A sum of squares for the XYZ model on the complete bipartite graph of 2 + 3 sites

Each site has a spin ½ with Pauli matrices X, Y, Z, and a string is a product of these. Enclose the lowest eigenvalue E₀ of
  (a) H = −X₁X₃ − X₁X₄ − X₁X₅ − X₂X₃ − X₂X₄ − X₂X₅ + Y₁Y₃ + Y₁Y₄ + Y₁Y₅ + Y₂Y₃ + Y₂Y₄ + Y₂Y₅ + 2Z₁Z₃ + 2Z₁Z₄ + 2Z₁Z₅ + 2Z₂Z₃ + 2Z₂Z₄ + 2Z₂Z₅
  (b) H = −3X₁X₃ − 3X₁X₄ − 3X₁X₅ − 3X₂X₃ − 3X₂X₄ − 3X₂X₅ + 2Y₁Y₃ + 2Y₁Y₄ + 2Y₁Y₅ + 2Y₂Y₃ + 2Y₂Y₄ + 2Y₂Y₅ + 2Z₁Z₃ + 2Z₁Z₄ + 2Z₁Z₅ + 2Z₂Z₃ + 2Z₂Z₄ + 2Z₂Z₅

(a) Giving each term its own lowest eigenvalue, E₀ ≥ −24. The aim is to write the energy as a constant plus squares A†A, whose means cannot be negative. H is unchanged by the site permutations (3 4 5), (1 2) and (3 4). Average the ground state over the group that these generate, and write ≃ between operators that then have equal means. Then H ≃ −6X₁X₃ + 6Y₁Y₃ + 12Z₁Z₃. In A†A, two strings with real coefficients leave a cross term only if they commute, and a relative factor i reverses that. Take
  A₁ = 1 − X₁X₅ + Y₁Y₅ + Z₁Z₅
    A₁² = 4 − 4X₁X₅ + 4Y₁Y₅ + 4Z₁Z₅ ≃ 4 − 4X₁X₃ + 4Y₁Y₃ + 4Z₁Z₃
Let W = 3A₁², and compare it with the energy term by term:
operator | coefficient in W | in 2H
X₁X₃ | 3·(−4) = −12 | −12
Y₁Y₃ | 3·4 = 12 | 12
Z₁Z₃ | 3·4 = 12 | 24
1 | 3·4 = 12 | 0
So 2H ≃ W − 12 + 12Z₁Z₃. As ⟨W⟩ ≥ 0 and no string's mean exceeds 1 in size, E₀ ≥ (−12 − 12)/2 = −12.

For an upper bound, take the uniform mixture with Z₂Z₃ = Z₂Z₄ = Z₁Z₅ = Z₂Z₅ = −1. Only products of the fixed strings have nonzero means, so ⟨X₁X₃⟩ = ⟨X₁X₄⟩ = ⟨X₁X₅⟩ = ⟨X₂X₃⟩ = ⟨X₂X₄⟩ = ⟨X₂X₅⟩ = ⟨Y₁Y₃⟩ = ⟨Y₁Y₄⟩ = ⟨Y₁Y₅⟩ = ⟨Y₂Y₃⟩ = ⟨Y₂Y₄⟩ = ⟨Y₂Y₅⟩ = 0, ⟨Z₁Z₃⟩ = ⟨Z₁Z₄⟩ = −1. This gives ⟨H⟩ = 2·(−1) + 2·(−1) + 2·(−1) + 2·(−1) + 2·(−1) + 2·(−1) = −12. The bounds meet, so E₀ = −12.

(b) Term by term, E₀ ≥ −42. Average as before. Then H ≃ −18X₁X₃ + 12Y₁Y₃ + 12Z₁Z₃. Take
  A₁ = Z₃ + Z₂ − iY₂X₃ − iX₂Y₃
    A₁†A₁ = 4 + 4Z₂Z₃ + 4Y₂Y₃ − 4X₂X₃ ≃ 4 + 4Z₁Z₃ + 4Y₁Y₃ − 4X₁X₃
Let W = 3A₁†A₁:
operator | in W | in H
X₁X₃ | 3·(−4) = −12 | −18
Y₁Y₃ | 3·4 = 12 | 12
Z₁Z₃ | 3·4 = 12 | 12
1 | 3·4 = 12 | 0
So H ≃ W − 12 − 6X₁X₃. Thus E₀ ≥ (−12 − 6) = −18.

For an upper bound, take the uniform mixture with X₁X₃ = X₁X₄ = X₂X₄ = X₂X₅ = 1. Then ⟨X₁X₅⟩ = ⟨X₂X₃⟩ = 1, ⟨Y₁Y₃⟩ = ⟨Y₁Y₄⟩ = ⟨Y₁Y₅⟩ = ⟨Y₂Y₃⟩ = ⟨Y₂Y₄⟩ = ⟨Y₂Y₅⟩ = ⟨Z₁Z₃⟩ = ⟨Z₁Z₄⟩ = ⟨Z₁Z₅⟩ = ⟨Z₂Z₃⟩ = ⟨Z₂Z₄⟩ = ⟨Z₂Z₅⟩ = 0. This gives ⟨H⟩ = −3 − 3 − 3 − 3 − 3 − 3 = −18. The bounds meet, so E₀ = −18.